Ising model on the checkerboard lattice: how to share the energy among clusters

The infinite checkerboard lattice consists of the integer points (x, y) with x + y odd, with metric R² = x² + y². Only symmetries that also keep the grid of points with x and y both even count. Each site has a spin σ = ±1, and H = Σ J σᵢσⱼ − Σ h σᵢ, counting each pair once, with couplings labelled by symmetry class.

class | R² | example | pairs per site
1 | 2 | (1,0) to (0,1) | 2
2 | 4 | (−1,0) to (1,0) | 1
2′ | 4 | (0,1) to (2,1) | 1
4 | 10 | (3,0) to (0,1) | 4

Bound the ground-state energy per site, E₀, for (J₁, J₂, J₂′, J₄, h) = (3, 1, 3, 1, 14), (10, −3, 4, 1, 35) and (4, 3, −1, 1, 23).

With spatial averages M = ⟨σ⟩ and C = ⟨σᵢσⱼ⟩, the energy per site is E = 2J₁C₁ + J₂C₂ + J₂′C₂′ + 4J₄C₄ − hM. If a cluster's energy ε averages to E over its symmetry images, then E₀ ≥ min ε. Equal shares divide each coefficient by the number of such terms in the cluster. Optimized shares, from a linear program, move weight between terms that are congruent under the lattice's symmetries. Consistent marginals also allow differences of congruent products that are not in H, which average to zero too. Every bound is checked exactly on all states. The clusters need not be nested, and a site's letter also stands for its value.

sites | cluster | terms in M, C₁, C₂, C₂′, C₄ | states up to symmetry
6 | a (0,−1), b (2,−1), c (−1,0), d (3,0), e (0,1), f (2,1) | 6, 4, 2, 2, 4 | 24
7 | a (0,−1), b (2,−1), c (−1,0), d (1,0), e (3,0), f (0,1), g (2,1) | 7, 8, 4, 2, 4 | 48
9 | a (1,−2), b (0,−1), c (2,−1), d (−1,0), e (1,0), f (3,0), g (0,1), k (2,1), l (1,2) | 9, 12, 4, 4, 8 | 168
12 | a (−1,−2), b (1,−2), c (−2,−1), d (0,−1), e (2,−1), f (−1,0), g (1,0), k (−2,1), l (0,1), m (2,1), o (−1,2), p (1,2) | 12, 16, 6, 8, 16 | 570

The 6-site cluster can be checked by hand. The table below lists its states up to symmetry, with their sums of the terms in M, C₁, C₂, C₂′, C₄, and their energies.
For (3, 1, 3, 1, 14), equal shares for (M, C₁, C₂, C₂′, C₄) are (−7/3, 3/2, 1/2, 3/2, 1), which gives ε₁ ≥ −32/3. Adding (1/6)(a + b + e + f) − (1/3)(c + d), which averages to 0, gives ε₁′ ≥ −28/3.
For (10, −3, 4, 1, 35), equal shares are (−35/6, 5, −3/2, 2, 1), which gives ε₂ ≥ −104/3. Adding (4/3)(a + b + e + f) − (8/3)(c + d), which averages to 0, gives ε₂′ ≥ −24.
For (4, 3, −1, 1, 23), equal shares are (−23/6, 2, 3/2, −1/2, 1), which gives ε₃ ≥ −53/3. Adding (1/2)(a + b + e + f) − (c + d), which averages to 0, gives ε₃′ ≥ −41/3.

abcdef | sums of its terms | 6ε₁ | 3ε₁′ | 6ε₂ | ε₂′ | 6ε₃ | 3ε₃′
++++++ | 6, 4, 2, 2, 4 | 0 | 0 | −60 | −10 | −54 | −27
+++++− | 4, 2, 0, 0, 2 | −26 | −14 | −68 | −14 | −56 | −31
++++−− | 2, 0, −2, 2, 0 | −16 | −10 | −28 | −10 | −70 | −41
+++−++ | 4, 0, 2, 2, 0 | −32 | −14 | −134 | −17 | −80 | −34
+++−+− | 2, 2, 0, 0, −2 | −22 | −10 | −22 | −1 | −34 | −14
+++−−+ | 2, −2, 0, 0, 2 | −34 | −16 | −118 | −17 | −58 | −26
+++−−− | 0, 0, −2, 2, 0 | 12 | 6 | 42 | 7 | −24 | −12
++−−++ | 2, −4, 2, 2, −4 | −64 | −28 | −208 | −24 | −106 | −41
++−−+− | 0, −2, 0, 0, −2 | −30 | −12 | −72 | −4 | −36 | −9
++−−−− | −2, 0, −2, 2, 0 | 40 | 22 | 112 | 24 | 22 | 17
+−+++− | 2, 0, 2, −2, 0 | −40 | −22 | −112 | −24 | −22 | −17
+−++−+ | 2, 0, −2, −2, 0 | −52 | −28 | −76 | −18 | −58 | −35
+−++−− | 0, −2, 0, 0, −2 | −30 | −18 | −72 | −20 | −36 | −27
+−+−+− | 0, 4, 2, −2, −4 | 0 | 0 | 54 | 9 | 48 | 24
+−+−−+ | 0, 0, −2, −2, 0 | −24 | −12 | −6 | −1 | −12 | −6
+−+−−− | −2, 2, 0, 0, −2 | 34 | 16 | 118 | 17 | 58 | 26
+−−++− | 0, −4, 2, −2, 4 | −24 | −12 | −138 | −23 | 0 | 0
+−−+−− | −2, −2, 0, 0, 2 | 22 | 10 | 22 | 1 | 34 | 14
+−−−+− | −2, 0, 2, −2, 0 | 16 | 10 | 28 | 10 | 70 | 41
+−−−−+ | −2, 0, −2, −2, 0 | 4 | 4 | 64 | 16 | 34 | 23
+−−−−− | −4, 2, 0, 0, 2 | 86 | 44 | 212 | 38 | 128 | 67
−−++−− | −2, −4, 2, 2, −4 | −8 | −8 | −68 | −22 | −14 | −19
−−+−−− | −4, 0, 2, 2, 0 | 80 | 38 | 146 | 19 | 104 | 46
−−−−−− | −6, 4, 2, 2, 4 | 168 | 84 | 360 | 60 | 222 | 111

For (3, 1, 3, 1, 14), take σ = −1 only at (0,1), with periods (2,2), (2,−2) (4-site √2×√2 cell). Its moments (M, C₁, C₂, C₂′, C₄) are (1/2, 0, 0, 0, 0), so E₀ ≤ −7. The table gives a lowest state of each cluster under equal shares, and its lower bounds. Gaps, in brackets, are relative to the ordering energy (a uniformly random configuration’s energy minus this one’s), 7. Consistent marginals gain nothing over optimized shares on these clusters. An entry “same” repeats the bound to its left.

sites | lowest state | equal | optimized
6 | ++−−++ | −32/3 (52%) | −28/3 (33%)
7 | +−+++−+ | −9 (29%) | −8 (14%)
9 | ++−+−+−++ | −26/3 (24%) | −7
12 | +++−+++−+−++ | −7 | same

So E₀ = −7. On 6 sites equal shares pick ++−−++, which, averaged over the cluster's symmetries, gives ⟨c⟩ = −1 but ⟨a⟩ = 1, although these are congruent.

For (10, −3, 4, 1, 35), take σ = −1 only where x ≡ 1 mod 2 (2-site cell). Its moments are (0, −1, 1, 1, −1), so E₀ ≤ −23. Gaps, in brackets, are relative to the ordering energy, 23. Consistent marginals gain nothing over optimized shares on these clusters.

sites | lowest state | equal | optimized
6 | ++−−++ | −104/3 (51%) | −24 (4.3%)
7 | ++−−−++ | −28 (22%) | −24 (4.3%)
9 | +−−+++−−+ | −242/9 (17%) | −23
12 | +++++−−+++++ | −73/3 (5.8%) | −23

So E₀ = −23.

For (4, 3, −1, 1, 23), take σ = −1 only where y ≡ 1 mod 4 (4-site cell). Its moments are (1/2, 0, 0, 1, 0), so E₀ ≤ −25/2. Gaps, in brackets, are relative to the ordering energy, 25/2. Consistent marginals gain nothing over optimized shares on these clusters.

sites | lowest state | equal | optimized
6 | ++−−++ | −53/3 (41%) | −41/3 (9.3%)
7 | ++−+−++ | −104/7 (19%) | −25/2
9 | ++++++−−+ | −124/9 (10%) | −25/2
12 | +++++++−−−++ | −25/2 | same

So E₀ = −25/2.

The linear programs for the two largest clusters took 0.08 s on 9 sites and 0.2 s on 12 sites.